Twelve bosons on Haldane's sphere at 2l = 6 with V₀ repulsion

N = 12 bosons share the 7 orbitals of one Landau level on a sphere, a finite shell with l = 3. That is the value 2l = (2/3) N − 2 of the Read–Rezayi ν = 3/2 state. With n_m the number of pairs of angular momentum 2l − m (m even), and Haldane's pseudopotentials V_m as coefficients,
H = n₀.
Bound the ground-state energy E.

Bounds are rounded outwards (lower ones down, upper ones up), and the certificate's constant down. Gaps come from the printed numbers, and the shares of the excess are rounded to sum to 100%.

The 4 numbers n_m ≥ 0 sum to 66. Spread evenly over the pair states they give 30.64, the mean energy of all 18,564 states. The occupations 3006003 of the L_z orbitals give E ≤ 19.06. An unrestricted condensate (20 ms) gives E ≤ 20.58. The best vector in 676 occupation states (10 ms) gives E ≤ 15.31. Gaps to the best upper bound are given as shares of the 15.33 gained below that mean.

Minimizing ⟨H⟩ over mean n_m, under conditions that every state obeys, bounds E from below. The rank-k density multipole has the square G_k = 12 + 2 Σ R_k(m) n_m ≥ 0, where the 6j symbol in R_k(m) = 7(−1)^m{3 3 6−m; 3 3 k} makes it a polynomial in x = (6 − m)(7 − m)/24 − 1: R₁ = x, R₂ = (24 x² + x − 8)/15.
With G₁ alone, the minimum 5.45 has n₀ = 60/11 and n₂ = 666/11, where R₁ ≈ 0.750, −0.167 and G₁ = 0. Dually, with rounded multipliers, every V_m ≥ 0.1818 + 1.0909 R₁, and Σ R_k n_m ≥ −6, so E ≥ 66·0.1818 − 6·1.0909 ≥ 5.45.
With G₁ and G₂ alone, the minimum 14.02 has n₀ ≈ 14.026, n₂ = 468/11 and n₆ = 66/7, where R₂ ≈ 0.417, −0.500, 1.000 and G₁ = G₂ = 0. Dually, again with rounded multipliers, every V_m ≥ 0.3116 + 0.7013 R₁ + 0.3896 R₂, so E ≥ 66·0.3116 − 6·1.0909 ≥ 14.02.
Each row gives the bound, and the multipole that its minimum violates most, both from unrounded n_m.
conditions | E ≥ | gap | worst multipole | time
G_k, k ≤ 1 | 5.45 | 64% | G₂ = −44 | <1 ms
G_k, k ≤ 2 | 14.02 | 8.4% | all ≥ 0 | <1 ms

A rounded certificate for the full linear program subtracts
0.351 G₁ + 0.195 G₂
from H, leaving the constant −6.5520 and pair energies ≥ 0.3110. So E ≥ 66·0.3110 − 6.5520 ≥ 13.97. The best trial state's excess of 1.34 over that sits, by unrounded values, in G₂ (67%) and n₄ (29%), with the other 4% in smaller terms. The unrounded certificate, which isn't printed, proves the stronger 14.02.

In all, 14.02 ≤ E ≤ 15.31, with the lower bound from the unrounded certificate.

The mean n_m at each optimum, and the structure factor from all the unrounded n_m (uncertified):
m | x | spread evenly | linear program | best trial
0 | 0.75 | 30.64 | 14.03 | 15.30
2 | −0.17 | 21.21 | 42.55 | 38.59
4 | −0.75 | 11.79 | 0 | 4.25
6 | −1.00 | 2.36 | 9.43 | 7.86
G_k/12 for k = 1, …, 6, linear program: 0, 0, 1.00, 6.15, 1.27, 2.90.
Best trial: 0.00, 0.38, 1.31, 5.22, 1.66, 2.90.

With the same H and other fluxes:
2l | E ≥ | E ≤
4 | 23.14 | 23.15
5 | 18.14 | 19.92
6 | 14.02 | 15.31
7 | 10.97 | 13.01
The cusp E(5) + E(7) − 2E(6) lies between −1.51 and 4.89, which leaves its sign open.